Free energy of the hard-core lattice gas on the martini lattice

The infinite martini lattice has sites A, B, C and D in each cell (x,y). The bonds are A–B, A–C, A–D(0,−1), B–C, B–D(−1,0), C–D and their translates, where a bare letter means cell 0. Each site holds n = 0 or 1 particles. The Boltzmann weight has a factor (1 − nᵢnⱼ) for each bond and (2/3)^nᵢ for each site. Z sums these weights on a box of N sites with free boundaries. Bound p = lim (ln Z)/N, which is −βf per site.

Bounds are rounded outwards (lower ones down, upper ones up). Gaps and percentages come from the printed numbers.

Label sublattices by x − y mod 3, and give the states 0, 1 independent probabilities (1, 0) on A₀, A₁, B₀, B₂, C₁, C₂ and D₀; (3/5, 2/5) on A₂, B₁, C₀, D₁ and D₂, which breaks no exclusion. By Gibbs–Bogoliubov, p is at least any state's entropy plus its mean log weight, here 0.2804 + (1/6) ln(2/3), so p ≥ 0.2128.

Order the sites by y, then x, then letter, and write the weight as a product of one factor W per site, which depends on that site and on a few earlier ones, its shield. Summing over the last site turns its W into a number R(shield), and so on backwards, so each site multiplies Z by between min R and max R. Moving a positive factor from some sites in one W to their translates in another leaves p unchanged, and can make R more even. Each site is numbered 0, and its shield 1, 2, … is the first k of its list, but always includes those before the semicolon, with which it interacts.
A: D(0,−1); D(−1,0), D(1,−1), D(2,−1), D(3,−1), D(−2,0), D(4,−1)
B: A, D(−1,0); D(1,−1), D(2,−1), D(3,−1), D(−2,0), D(4,−1)
C: B, A; D(1,−1), D(−1,0), D(2,−1), D(3,−1), D(−2,0)
D: C; D(1,−1), D(−1,0), D(2,−1), D(3,−1), D(−2,0), D(4,−1)
States that break an exclusion within the shield cannot occur, and are left out.

With nothing moved, only the sites that interact with site 0 matter.
A: W = (1 − n₀n₁) · (2/3)^n₀, so R(0) = 1 + 2/3 = 5/3, R(1) = 1.
B: W = (1 − n₀n₁)(1 − n₀n₂) · (2/3)^n₀, so R(00) = 1 + 2/3 = 5/3, R(01) = R(10) = R(11) = 1.
C: With the exclusion already obeyed on 1–2, W = (1 − n₀n₁)(1 − n₀n₂) · (2/3)^n₀, so R(00) = 1 + 2/3 = 5/3, R(01) = R(10) = 1.
D: W = (1 − n₀n₁) · (2/3)^n₀, so R(0) = 1 + 2/3 = 5/3, R(1) = 1.
Hence 1 × 1 × 1 × 1 ≤ e^(4p) ≤ 5/3 × 5/3 × 5/3 × 5/3, and 0.000 ≤ p ≤ 0.511.

At k = 1, move factors from 1 of A to 0 of D; 1 of B to 0 of A; 2 of B to 0 of D; 2 of C to 0 of A; 1 of C to 0 of B and 1 of D to 0 of C.
A: W = (1 − n₀n₁) · (2/3)^n₀ · (11/8)^n₁ · (29/35)^n₀ · (17/25)^n₀, so R(0) = 1 + 0.376 = 1.376, R(1) = 1.375.
B: W = (1 − n₀n₁)(1 − n₀n₂) · (2/3)^n₀ · (35/29)^(n₁ + n₂) · (17/25)^n₀, so R(00) = 1 + 34/75 = 109/75, R(01) = R(10) = 35/29, R(11) = 1225/841.
C: With the exclusion already obeyed on 1–2, W = (1 − n₀n₁)(1 − n₀n₂) · (2/3)^n₀ · (25/17)^(n₁ + n₂) · (5/7)^n₀, so R(00) = 1 + 10/21 = 31/21, R(01) = R(10) = 25/17.
D: W = (1 − n₀n₁) · (2/3)^n₀ · (8/11)^n₀ · (29/35)^n₀ · (7/5)^n₁, so R(0) = 1 + 0.402 = 1.402, R(1) = 1.400.
Hence, rounding outwards, 1.375 × 35/29 × 25/17 × 1.400 ≤ e^(4p) ≤ 1.376 × 1225/841 × 31/21 × 1.402, and 0.307 ≤ p ≤ 0.356.

At k = 2, move factors from 1 of A to 0 of D; 2 of A to 0 of D; 1 of B to 0 of A; 2 of B to 0 of D; 2 of C to 0 of A; 1 of C to 0 of B; 1 of D to 0 of C and 1,2 of B to 0,2 of A.
A: W = (1 − n₀n₁) · (2/3)^n₀ · (11/8)^n₁ · (39/41)^n₂ · (29/42)^(n₀ − n₀n₂) · (57/85)^n₀, so R(00) = 1 + 0.309 = 1.309, R(01) = 0.951 + 0.425 = 1.376, R(10) = 1.375, R(11) = 1.308.
B: W = (1 − n₀n₁)(1 − n₀n₂) · (2/3)^n₀ · (42/29)^(n₁ − n₁n₂ + n₂) · (57/85)^n₀, so R(00) = 1 + 38/85 = 123/85, R(01) = R(10) = R(11) = 42/29.
C: With the exclusion already obeyed on 1–2, W = (1 − n₀n₁)(1 − n₀n₂) · (2/3)^n₀ · (85/57)^(n₁ + n₂) · (17/23)^n₀, so R(00) = 1 + 34/69 = 103/69, R(01) = R(10) = 85/57.
D: W = (1 − n₀n₁) · (2/3)^n₀ · (8/11)^n₀ · (41/39)^n₀ · (29/42)^n₀ · (23/17)^n₁, so R(00) = R(01) = 1 + 0.352 = 1.352, R(10) = R(11) = 1.353.
Hence, rounding outwards, 1.307 × 123/85 × 85/57 × 1.351 ≤ e^(4p) ≤ 1.377 × 42/29 × 103/69 × 1.353, and 0.334 ≤ p ≤ 0.349.

Next, arbitrary moved factors are optimized for each side separately, the lower one by a local search. The upper bound is then the Markov entropy decomposition, which replaces the entropy per site by that of a site given its shield. Gaps are relative to Δ ≈ 0.339, the midpoint of the best bounds.
k | shield states | p ≥ | p ≤ | gap/Δ | time
1 | 11 | 0.335 | 0.355 | 5.9% | 0.09 s
2 | 15 | 0.3391 | 0.3405 | 0.41% | 0.09 s
3 | 30 | 0.33937 | 0.33948 | 0.032% | 0.08 s
4 | 58 | 0.339390 | 0.339414 | 0.0071% | 0.1 s
5 | 116 | 0.3394069 | 0.3394087 | 0.00053% | 0.1 s
6 | 232 | 0.33940808 | 0.33940848 | 0.00012% | 0.1 s
7 | 464 | 0.339408168 | 0.339408197 | 8.6×10⁻⁶% | 0.3 s

The Bethe approximation, 0.3441, lies 1.4% of Δ above the best upper bound. At k = 7, the upper bound is 0.511 with nothing moved, 0.3544 with one-site factors, 0.3394214 with pairs, 0.339408253 with triples and 0.339408197 with four-site factors, as with all factors.

The local distribution that attains the k = 7 upper bound has, uncertified, ⟨nᵢ⟩ = 0.203, against 0.167 in the product state. With the weight (2/3)^(nᵢ) changed to w^(nᵢ), w = 1000/1503 gives p ≤ 0.339003388 and w = 167/250 gives p ≤ 0.339813294. As p is convex in ln w, with slope ⟨nᵢ⟩, chords to p ≥ 0.339408168 prove 0.20259 ≤ ⟨nᵢ⟩ ≤ 0.20277, averaged over sites. For the entropy s = p − ⟨nᵢ⟩ ln(2/3) that means 0.421551 ≤ s ≤ 0.421625, out of ln 2 = 0.693.